Charge transfer with four strictly correlated electrons on 9 sites of a simple cubic lattice

A finite lattice model has four electrons, at most one per site. The sites are A (0,2,0), B (1,2,0), C (0,0,1), D (1,0,1), E (0,1,1), F (1,1,1), G (0,2,1), H (1,2,1), J (1,3,1). The Coulomb pair energy 100/r is rounded to w = 100, 71, 58, 50, 45, 41, 33, 32 at squared distances r² = 1, 2, 3, 4, 5, 6, 9, 10. For 0 ≤ x ≤ 0.9 the mean occupations are ρ = A 0.4, B 0.4, C x, D 0.3, E 0.9 − x, F 0.6, G 0.5, H 0.6, J 0.3. A plan is a mixture of configurations (lists of occupied sites) with these means, and V(x) is the least mean repulsion of any plan.

The pair energies are
    B  C   D   E   F   G   H   J
A 100 45  41  71  58 100  71  58
B     41  45  58  71  71 100  71
C        100 100  71  50  45  32
D             71 100  45  50  33
E                100 100  71  45
F                     71 100  50
G                        100  71
H                            100

Lower bounds. For a potential u on the sites, let c be the least of repulsion minus summed u over the 126 configurations. Averaging over a plan gives V(x) ≥ c + Σ u_i ρ_i(x), a line of slope u_C − u_E. Each u below is optimal at the stated x, and a configuration that attains c is in brackets.
1. At x = 0, u = (44, 64, 0, 1, 96, 97, 106, 126, 30) has c = 375 − 267 = 108 (ADEH) and Σuρ = 325.7 − 96x, so V ≥ 433.7 − 96x.
2. At x = 0.9, u = (8, 30, 2, 6, 23, 44, 39, 76, 0) has c = 352 − 92 = 260 (ACDH) and Σuρ = 129.2 − 21x, so V ≥ 389.2 − 21x.
3. Lines 1 and 2 cross at x ≈ 0.59, where u = (42, 62, 2, 0, 79, 92, 89, 124, 32) has c = 390 − 260 = 130 (ACFH) and Σuρ = 296.4 − 77x, so V ≥ 426.4 − 77x.
4. Lines 1 and 3 cross at x ≈ 0.38, where u = (50, 66, 6, 0, 98, 96, 108, 128, 36) has c = 375 − 276 = 99 (ADEH) and Σuρ = 333.8 − 92x, so V ≥ 432.8 − 92x.
5. Lines 2 and 3 cross at x ≈ 0.66, where u = (40, 60, 0, 4, 55, 74, 71, 106, 30) has c = 390 − 220 = 170 (ACFH) and Σuρ = 243.2 − 55x, so V ≥ 413.2 − 55x.
6. Lines 1 and 4 cross at x ≈ 0.23, where u = (49, 66, 5, 0, 98, 96, 108, 128, 35) has c = 375 − 275 = 100 (ADEH) and Σuρ = 333.1 − 93x, so V ≥ 433.1 − 93x.
7. Lines 3 and 4 cross at x ≈ 0.43, where u = (50, 66, 6, 0, 87, 96, 97, 128, 36) has c = 390 − 280 = 110 (ACFH) and Σuρ = 318.4 − 81x, so V ≥ 428.4 − 81x.
8. Lines 2 and 5 cross at x ≈ 0.71, where u = (10, 30, 2, 6, 25, 44, 41, 76, 0) has c = 352 − 94 = 258 (ACDH) and Σuρ = 132.8 − 23x, so V ≥ 390.8 − 23x.

Upper bounds. At both ends, and wherever the highest line changes, a plan attains it:
x = 0: 0.2 ADEH + 0.2 AEFH + 0.2 EFGJ + 0.1 BDEH + 0.1 BEFG + 0.1 BEGH + 0.1 BFGJ costs 0.2·375 + 0.2·471 + 0.2·437 + 0.1·395 + 0.1·471 + 0.1·500 + 0.1·405 = 433.7.
Lines 1 and 6, x = 0.6/3 = 0.2: 0.3 ADEH + 0.1 AEFH + 0.1 BCFG + 0.1 BEFJ + 0.1 BEGH + 0.1 BFGJ + 0.1 CFGH + 0.1 EFGJ costs 0.3·375 + 0.1·471 + 0.1·375 + 0.1·395 + 0.1·500 + 0.1·405 + 0.1·437 + 0.1·437 = 414.5.
Lines 6 and 4, x = 0.3: 0.3 ADEH + 0.1 AEFH + 0.1 BCFG + 0.1 BCGH + 0.1 BEFJ + 0.1 BFGJ + 0.1 CFGH + 0.1 EFGJ costs 0.3·375 + 0.1·471 + 0.1·375 + 0.1·407 + 0.1·395 + 0.1·405 + 0.1·437 + 0.1·437 = 405.2.
Lines 4 and 7, x = 4.4/11 = 0.4: 0.3 ADEH + 0.1 AEFH + 0.1 BCFG + 0.1 BCGH + 0.1 BEFJ + 0.1 BFGJ + 0.1 CFGH + 0.1 CFGJ costs 0.3·375 + 0.1·471 + 0.1·375 + 0.1·407 + 0.1·395 + 0.1·405 + 0.1·437 + 0.1·345 = 396.
Lines 7 and 3, x = 2/4 = 0.5: 0.3 ADEH + 0.1 ACFH + 0.1 BCFG + 0.1 BCGH + 0.1 BEFJ + 0.1 BFGJ + 0.1 CFGH + 0.1 CFGJ costs 0.3·375 + 0.1·390 + 0.1·375 + 0.1·407 + 0.1·395 + 0.1·405 + 0.1·437 + 0.1·345 = 387.9.
Lines 3 and 5, x = 13.2/22 = 0.6: 0.2 ACFH + 0.2 ADEH + 0.2 CFGJ + 0.1 BCFG + 0.1 BCGH + 0.1 BDEH + 0.1 BFGJ costs 0.2·390 + 0.2·375 + 0.2·345 + 0.1·375 + 0.1·407 + 0.1·395 + 0.1·405 = 380.2.
Lines 5 and 8, x = 22.4/32 = 0.7: 0.2 ACFH + 0.2 CFGJ + 0.1 ACFJ + 0.1 ADEH + 0.1 BCFG + 0.1 BCGH + 0.1 BDEH + 0.1 BDGH costs 0.2·390 + 0.2·345 + 0.1·314 + 0.1·375 + 0.1·375 + 0.1·407 + 0.1·395 + 0.1·411 = 374.7.
Lines 8 and 2, x = 1.6/2 = 0.8: 0.2 ACFH + 0.2 CFGJ + 0.1 ACDH + 0.1 ACFJ + 0.1 BCFG + 0.1 BCGH + 0.1 BDEH + 0.1 BDGH costs 0.2·390 + 0.2·345 + 0.1·352 + 0.1·314 + 0.1·375 + 0.1·407 + 0.1·395 + 0.1·411 = 372.4.
x = 0.9: 0.2 ACDH + 0.2 ACFH + 0.2 CFGJ + 0.1 BCFG + 0.1 BCFJ + 0.1 BCGH + 0.1 BDGH costs 0.2·352 + 0.2·390 + 0.2·345 + 0.1·375 + 0.1·336 + 0.1·407 + 0.1·411 = 370.3.
Mixing neighbouring plans attains it in between, so V is exact throughout. Its greatest sag below its end-to-end chord is 11.23, and relative to that the largest gap was 35% with 2 lines, 13% with 3 or 4, 2.6% with 5 or 6 and 1.7% with 7.

At a kink two potentials are optimal, so their difference stops a combination of counts n from fluctuating:
x | slope | in every optimal plan
0.2 | −96 → −93 | n(ACJ) − n(DF) = 0
0.3 | −93 → −92 | n(ACJ) = 1
0.4 | −92 → −81 | n(EG) = 1
0.5 | −81 → −77 | n(D) − n(AEG) = −1
0.6 | −77 → −55 | 3n(D) − 8n(FGH) − 11n(E) = −16, and also n(EFGH) = 2
0.7 | −55 → −23 | n(CD) = 1
0.8 | −23 → −21 | n(AEG) = 1
For any bias b between −55 and −23, V(x) − bx is least at x = 0.7.